Density-matrix conditions for a 10-site piece of the triangular lattice in the Hubbard model

The sites, with one orbital each, lie on a triangular grid:

   1   2   3   4
 5   6   7       8
   9  10

The 16 nearest-neighbour bonds are 1–2–3–4, 5–6–7, 9–10, 1–5, 1–6, 2–6, 2–7, 3–7, 4–8, 5–9, 6–9, 6–10 and 7–10. The Hamiltonian is H = −t Σ hᵢⱼ + U Σ nᵢ↑nᵢ↓, where hᵢⱼ = Σσ (c†ᵢσ cⱼσ + h.c.) hops along a bond. Here t = 1 and U = 12, so energies are in units of t.

We bound E₀, the lowest energy of this finite lattice model with eight electrons and any spin, by minimizing ⟨H⟩ under conditions that every two-electron density matrix obeys. The dual solutions are verified in interval arithmetic.

Bounds are rounded outwards (lower ones down, upper ones up). Gaps, gains and their percentages come from the printed numbers.

The one-electron levels are −3.796, −1.853, −1 (twice), 0.195, 1 (twice), 1.454 and 2 (twice), so eight free electrons close a shell below a gap of 1.195. The best determinant found, which breaks spin symmetry with |n↑ − n↓| up to 0.98, gives E₀ ≤ −5.575 and a Lanczos vector of spin 0 over 44,100 determinants gives E₀ ≤ −7.816, a correlation energy of 2.241.

Averaged over spin rotations and the symmetry (1↔10, 2↔7, 5↔9), the one- and two-electron density matrices have 1391 distinct entries, which fix ⟨H⟩ and are tied by ⟨Σnᵢ⟩ = 8 and ⟨c†c(Σnᵢ − 8)⟩ = 0. Condition D asks for ⟨A†A⟩ ≥ 0 for every combination A of products cc, which gives blocks of 55 singlet and 45 triplet pairs. Alone, it lets all 28 electron pairs take the ground state of two electrons with the one-body terms divided by 7. That energy is at least −0.9246 for a singlet and −0.8071 for a triplet, so E₀ ≥ 28×(−0.9246) = −25.8888. This puts 6.98 electrons in one orbital.

Q does the same for c†c†, and G for c†c less a constant, with 100 charge and 100 spin operators. T1 and T2 ask for ⟨A†A + AA†⟩ ≥ 0 with A made of ccc or of c†cc, in which three-electron terms cancel. Here their terms lie on at most two sites or on one of the 29 connected triples. Symmetry splits the blocks further.

conditions | largest block | seconds | E₀ ≥ | gap/correlation energy
DQ | 34 | 1.3 | −12.259 | 198%
DG | 58 | 2.7 | −9.602 | 80%
DQG | 58 | 3.7 | −9.364 | 69%
DQG + T1 | 81 | 5.9 | −8.869 | 47%
DQG + T2 terms within a bond | 61 | 4.3 | −9.133 | 59%
DQG + T2 terms on any two sites | 160 | 6.4 | −8.739 | 41%
DQG + T1 + T2 | 250 | 19 | −8.416 | 27%

The optima found violate the missing conditions by these lowest eigenvalues, for A with a unit vector of coefficients over distinct products of spin orbitals.

optimum | Q (singlet, triplet) | G (charge, spin) | T1 (spin ½, 3/2) | T2 (spin ½, 3/2)
D | −2.7, −2.7 | −4.5, −21 | −2.7, −2.7 | −17, −18
DQ | imposed | −0.51, −0.64 | −0.13, −0.060 | −0.60, −0.60
DG | −0.078, ≥ 0 | imposed | −0.075, −0.022 | −0.10, −0.059
DQG | imposed | imposed | −0.064, −0.010 | −0.096, −0.051
DQG + T1 | imposed | imposed | imposed | −0.055, −0.042

A most violated T2 operator at the DQG optimum has 3%, 76% and 21% of its weight on one, two and three sites. Of the 0.948 that T1 and T2 gain together, T1 alone brings 52% and T2 within bonds 24%. Taking one block out of DQG lowers its unrounded bound by 4.167 for D's singlets, 0.648 for G's spin block, 0.238 for Q's singlets, 0.061 for G's charge block and 0.032 for D's triplets, and by under 0.001 for Q's triplets. Some of the uncertified optimal moments compare with the symmetry-averaged trial state's as follows.

moment | DQ | DQG | all five | trial state
⟨n₁⟩ | 0.818 | 0.807 | 0.810 | 0.835
⟨n₂⟩ | 0.791 | 0.765 | 0.742 | 0.727
⟨n₃⟩ | 0.793 | 0.795 | 0.775 | 0.738
⟨n₄⟩ | 0.832 | 0.861 | 0.906 | 0.930
⟨n₅⟩ | 0.794 | 0.797 | 0.795 | 0.802
⟨n₁↑n₁↓⟩ | 0.004 | 0.009 | 0.013 | 0.018
⟨n₂↑n₂↓⟩ | 0.004 | 0.011 | 0.016 | 0.020
⟨n₃↑n₃↓⟩ | 0.003 | 0.010 | 0.016 | 0.015
⟨n₄↑n₄↓⟩ | 0.006 | 0.009 | 0.016 | 0.016
⟨n₅↑n₅↓⟩ | 0.003 | 0.009 | 0.013 | 0.016
⟨h₁₂⟩ | 0.791 | 0.646 | 0.608 | 0.529
⟨h₁₅⟩ | 0.952 | 0.701 | 0.659 | 0.717
⟨h₁₆⟩ | 0.663 | 0.611 | 0.613 | 0.571
⟨h₂₃⟩ | 0.828 | 0.686 | 0.732 | 0.782
⟨h₂₆⟩ | 0.551 | 0.546 | 0.538 | 0.480
⟨S₁·S₂⟩ | −0.354 | −0.159 | −0.142 | −0.138
⟨S₁·S₅⟩ | −0.538 | −0.216 | −0.222 | −0.347
⟨S₁·S₆⟩ | −0.200 | −0.110 | −0.106 | −0.054
⟨S₂·S₃⟩ | −0.359 | −0.160 | −0.174 | −0.195
natural occupation 3 | 1.709 | 1.367 | 1.336 | 1.446
natural occupation 4 | 1.702 | 1.344 | 1.305 | 1.349
natural occupation 5 | 0.201 | 0.583 | 0.629 | 0.629
natural occupation 6 | 0.177 | 0.399 | 0.470 | 0.486

As U varies, the first three rungs give these lower bounds.

U | best determinant | trial spin | E₀ ≤ | DQ | DG | DQG | last gap/correlation energy
−4 | −22.676 | 0 | −24.088 | −113.642 | −24.573 | −24.520 | 31%
1 | −13.673 | 0 | −13.804 | −14.198 | −13.843 | −13.836 | 24%
2 | −12.054 | 0 | −12.566 | −13.606 | −12.716 | −12.690 | 24%
4 | −9.290 | 0 | −10.741 | −12.981 | −11.273 | −11.191 | 31%
8 | −6.695 | 0 | −8.766 | −12.474 | −10.070 | −9.893 | 54%
16 | −4.950 | 0 | −7.275 | −12.141 | −9.359 | −9.080 | 78%